The transverse-field Ising model on a pair of 8-rings joined by one bond, at Γ = 3

With Pauli matrices on 16 sites, H = C − Γ Σ Xᵢ and C = Σ J ZᵢZⱼ over 17 bonds:
J = 1 on the path 1–2–…–8, the path 9–10–…–16, 1–8, 1–9, 9–16
Bound the lowest energy E₀.

Bounds are rounded outwards (lower ones down, upper ones up), and the values g(b) are rounded down before they are summed. Errors come from the printed bounds.

C is least, −17, in 2 configurations, such as {2,4,6,8,9,11,13,15} down. So −17 − 16×3 = −65 ≤ E₀ ≤ −48, the energy with every X = 1. Give each site half of its bonds' energy, of size at most ½Σ|J|. Xᵢ anticommutes with that, so E₀ ≥ −14×√(3² + 1²) − 2×√(3² + 1.5²) ≥ −50.981.

No off-diagonal element is positive, so E₀ ≥ min Hψ/ψ over configurations, for any ψ > 0 (Barta). Take ψ = r^(C/2) with r = 0.8495. If flipping site i raises C by 2bᵢ, then Hψ/ψ = Σ g(bᵢ) with g(b) = −b/2 − 3×0.8495ᵇ, which is at least −3.34 at b = 3, −3.165 at 2, −3.049 at 1, −3 at 0, −3.032 at −1, −3.158 at −2, −3.394 at −3. The worst configuration at each value of C:
C | configurations | down spins of the worst | Hψ/ψ
−17 | 2 | {2,4,6,8,9,11,13,15} | 2g(3) + 14g(2) ≥ −50.99
−15 | 2 | {1,3,5,7,9,11,13,15} | 14g(2) + 2g(1) ≥ −50.408
−13 | 112 | {2,4,6,8,9,11,13} | 2g(3) + 11g(2) + 2g(0) + g(−2) ≥ −50.653
−11 | 112 | {2,4,6,8,11,13,15} | 12g(2) + g(1) + 2g(0) + g(−3) ≥ −50.423
−9 | 1848 | {2,4,6,8,9,11} | 2g(3) + 9g(2) + 2g(0) + 3g(−2) ≥ −50.639
−7 | 1848 | {3,5,7,11,13,15} | 10g(2) + 4g(0) + 2g(−3) ≥ −50.438
−5 | 7952 | {2,4,6,8,9} | 2g(3) + 7g(2) + 2g(0) + 5g(−2) ≥ −50.625
−3 | 7952 | {3,5,7,11,13} | 8g(2) + 4g(0) + 2g(−2) + 2g(−3) ≥ −50.424
−1 | 12,940 | {1,3,5,7} | g(3) + 7g(2) + g(−1) + 7g(−2) ≥ −50.633
1 | 12,940 | {2,4,6,8} | 7g(2) + g(1) + 7g(−2) + g(−3) ≥ −50.704
3 | 7952 | {1,3,5} | g(3) + 4g(2) + 2g(0) + g(−1) + 8g(−2) ≥ −50.296
5 | 7952 | {3,5,7} | 5g(2) + 2g(0) + 7g(−2) + 2g(−3) ≥ −50.719
7 | 1848 | {1,3} | g(3) + 2g(2) + 2g(0) + g(−1) + 10g(−2) ≥ −50.282
9 | 1848 | {3,5} | 3g(2) + 2g(0) + 9g(−2) + 2g(−3) ≥ −50.705
11 | 112 | {1} | g(3) + 2g(0) + g(−1) + 12g(−2) ≥ −50.268
13 | 112 | {3} | g(2) + 2g(0) + 11g(−2) + 2g(−3) ≥ −50.691
15 | 2 | {1…8} | 2g(−1) + 14g(−2) ≥ −50.276
17 | 2 | {} | 14g(−2) + 2g(−3) ≥ −51
So Barta's bound is E₀ ≥ −51.

The eigenvector certifies −49.43078 ≤ E₀ ≤ −49.43077. It has mean X ≈ 0.97, and weight ≈ 0.00057 on the 2 minima of C. Optimized Barta and Rayleigh bounds, with sizes counted after symmetry, and errors from that upper end relative to the 1.43077 that it gains below −48:
  log ψ ∝ C (1 parameter): −50.988 (109%) and −49.418 (0.89%)
  a weight per bond (5 parameters, 0.1 s): −50.949 (106%) and −49.418 (0.89%)
  + ZᵢZⱼ at distance 2 (11 parameters, 0.6 s): −49.647 (15%) and −49.43027 (0.035%)
  + all ZᵢZⱼ (31 parameters, 1 s): −49.479 (3.4%) and −49.43075 (<0.01%)
  + any function of each bᵢ (32 parameters, 2 s): −49.460 (2.0%) and −49.43076 (<0.01%)
Minimizing ⟨H⟩ subject only to ⟨O†O⟩ ≥ 0 needs no enumeration. It gives −49.457 (1.8%; 98 moments) with O spanned by 1 and single Paulis, −49.457 (1.8%; 170 moments) with bond ZZ too and −49.43101 (0.017%; 870 moments, 1 s) with all bond strings.

The two simple lower bounds at other fields, each retuned:
Γ | anticommutation ≥ | r | Barta ≥ | E₀ ≤
0.25 | −17.48 | 0.38 | −17.54 | −17.24
1 | −23.41 | 0.65 | −23.47 | −21.09
10 | −160.93 | 0.9513 | −160.94 | −160.42